The curvature of the energy in N for hard-core bosons on a cube

The bonds ⟨ij⟩ are 1–2, 1–4, 1–5, 2–3, 2–6, 3–4, 3–7, 4–8, 5–6, 5–8, 6–7, 7–8. N bosons, at most one to a site, have H = Σ [V nᵢnⱼ − t(bᵢ†bⱼ + bⱼ†bᵢ)]. With E(N) the lowest eigenvalue, is G = E(N + 1) + E(N − 1) − 2E(N) positive?
  (a) N = 2; t = 2; V = −1
  (b) N = 2; t = 1; V = 8
  (c) N = 2; t = 1; V = 4

Bounds are rounded outwards (lower ones down, upper ones up). Percentages come from the rounded numbers as printed.

(a) Take N = 1. No off-diagonal element is positive, so by Perron–Frobenius some ground state is nonnegative and has every symmetry. Up to the site permutations (1 2 3 7 8 5)(4 6), (1 3)(5 7) and (1 6)(4 7), the amplitudes (with their weights) are ψ₁ on 10000000 (8). The weight w counts the configurations that share an amplitude. H is symmetric for the squared norm Σ wψ², and ⟨H⟩ = Σ wψ(Hψ)/Σ wψ². On the amplitudes, H acts as
  (Hψ)₁ = −6ψ₁
So E(1) = −6.

Take N = 2. The amplitudes (with their weights) are ψ₁ on 11000000 (12), ψ₂ on 10100000 (12), ψ₃ on 10000010 (4). Now
  (Hψ)₁ = −ψ₁ − 8ψ₂
  (Hψ)₂ = −8ψ₁ − 4ψ₃
  (Hψ)₃ = −12ψ₂
For any positive ψ, the lowest level is a weighted average of the entry-by-entry ratios Hψ/ψ, as the overlap of ψ with that nonnegative ground state shows. So the least ratio is a lower bound (Barta), while ⟨H⟩ is an upper bound. ψ = (21, 26, 29) gives Hψ = (−229, −284, −312), with ratios of about −10.90, −10.92, −10.76. The least gives E(2) ≥ −142/13 ≥ −10.9231, and ⟨H⟩ = (−57708 − 88608 − 36192)/(5292 + 8112 + 3364) ≤ −10.8843.

Take N = 3. The amplitudes (with their weights) are ψ₁ on 11100000 (24), ψ₂ on 11000010 (24), ψ₃ on 10100100 (8). Now
  (Hψ)₁ = −6ψ₁ − 4ψ₂ − 2ψ₃
  (Hψ)₂ = −4ψ₁ − 7ψ₂ − 4ψ₃
  (Hψ)₃ = −6ψ₁ − 12ψ₂
ψ = (17, 23, 26) gives Hψ = (−246, −333, −378), with ratios of about −14.47, −14.48, −14.54. The least gives E(3) ≥ −189/13 ≥ −14.5385, and ⟨H⟩ = (−100368 − 183816 − 78624)/(6936 + 12696 + 5408) ≤ −14.4891.

Hence G ≥ −14.5385 − 6 − 2·(−10.8843) = 1.2301 and G ≤ −14.4891 − 6 − 2·(−10.9231) = 1.3571, a range of 9.9% of the uncertified numerical value 1.280. So G > 0, and at any chemical potential μ strictly between −4.8843 and −3.6542, E − μN is lower at N = 2 than at 1 or 3.

(b) Take N = 1. Up to the site permutations (1 2 3 7 8 5)(4 6), (1 3)(5 7) and (1 6)(4 7), the amplitudes (with their weights) are ψ₁ on 10000000 (8). Now
  (Hψ)₁ = −3ψ₁
So E(1) = −3.

Take N = 2. The amplitudes (with their weights) are ψ₁ on 11000000 (12), ψ₂ on 10100000 (12), ψ₃ on 10000010 (4). Now
  (Hψ)₁ = 8ψ₁ − 4ψ₂
  (Hψ)₂ = −4ψ₁ − 2ψ₃
  (Hψ)₃ = −6ψ₂
ψ = (7, 21, 30) gives Hψ = (−28, −88, −126), with ratios of about −4, −4.19, −4.2. The least gives E(2) ≥ −21/5 = −4.2, and ⟨H⟩ = (−2352 − 22176 − 15120)/(588 + 5292 + 3600) = −1652/395 ≤ −4.1822.

Take N = 3. The amplitudes (with their weights) are ψ₁ on 11100000 (24), ψ₂ on 11000010 (24), ψ₃ on 10100100 (8). Now
  (Hψ)₁ = 14ψ₁ − 2ψ₂ − ψ₃
  (Hψ)₂ = −2ψ₁ + 5ψ₂ − 2ψ₃
  (Hψ)₃ = −3ψ₁ − 6ψ₂
ψ = (4, 12, 39) gives Hψ = (−7, −26, −84), with ratios of about −1.75, −2.17, −2.15. The least gives E(3) ≥ −13/6 ≥ −2.1667, and ⟨H⟩ = (−672 − 7488 − 26208)/(384 + 3456 + 12168) = −1432/667 ≤ −2.1469.

Hence G ≥ −2.1667 − 3 − 2·(−4.1822) = 3.1977 and G ≤ −2.1469 − 3 − 2·(−4.2) = 3.2531, a range of 1.7% of the numerical value 3.218. So G > 0, and at any chemical potential μ strictly between −1.1822 and 2.0155, E − μN is lower at N = 2 than at 1 or 3.

(c) Take N = 1. Up to the site permutations (1 2 3 7 8 5)(4 6), (1 3)(5 7) and (1 6)(4 7), the amplitudes (with their weights) are ψ₁ on 10000000 (8). Now
  (Hψ)₁ = −3ψ₁
So E(1) = −3.

Take N = 2. The amplitudes (with their weights) are ψ₁ on 11000000 (12), ψ₂ on 10100000 (12), ψ₃ on 10000010 (4). Now
  (Hψ)₁ = 4ψ₁ − 4ψ₂
  (Hψ)₂ = −4ψ₁ − 2ψ₃
  (Hψ)₃ = −6ψ₂
ψ = (9, 19, 25) gives Hψ = (−40, −86, −114), with ratios of about −4.44, −4.53, −4.56. The least gives E(2) ≥ −4.56, and ⟨H⟩ = (−4320 − 19608 − 11400)/(972 + 4332 + 2500) = −8832/1951 ≤ −4.5269.

Take N = 3. The amplitudes (with their weights) are ψ₁ on 11100000 (24), ψ₂ on 11000010 (24), ψ₃ on 10100100 (8). Now
  (Hψ)₁ = 6ψ₁ − 2ψ₂ − ψ₃
  (Hψ)₂ = −2ψ₁ + ψ₂ − 2ψ₃
  (Hψ)₃ = −3ψ₁ − 6ψ₂
ψ = (7, 17, 33) gives Hψ = (−25, −63, −123), with ratios of about −3.57, −3.71, −3.73. The least gives E(3) ≥ −41/11 ≥ −3.7273, and ⟨H⟩ = (−4200 − 25704 − 32472)/(1176 + 6936 + 8712) = −2599/701 ≤ −3.7075.

Hence G ≥ −3.7273 − 3 − 2·(−4.5269) = 2.3265 and G ≤ −3.7075 − 3 − 2·(−4.56) = 2.4125, a range of 3.7% of the numerical value 2.346. So G > 0, and at any chemical potential μ strictly between −1.5269 and 0.7996, E − μN is lower at N = 2 than at 1 or 3.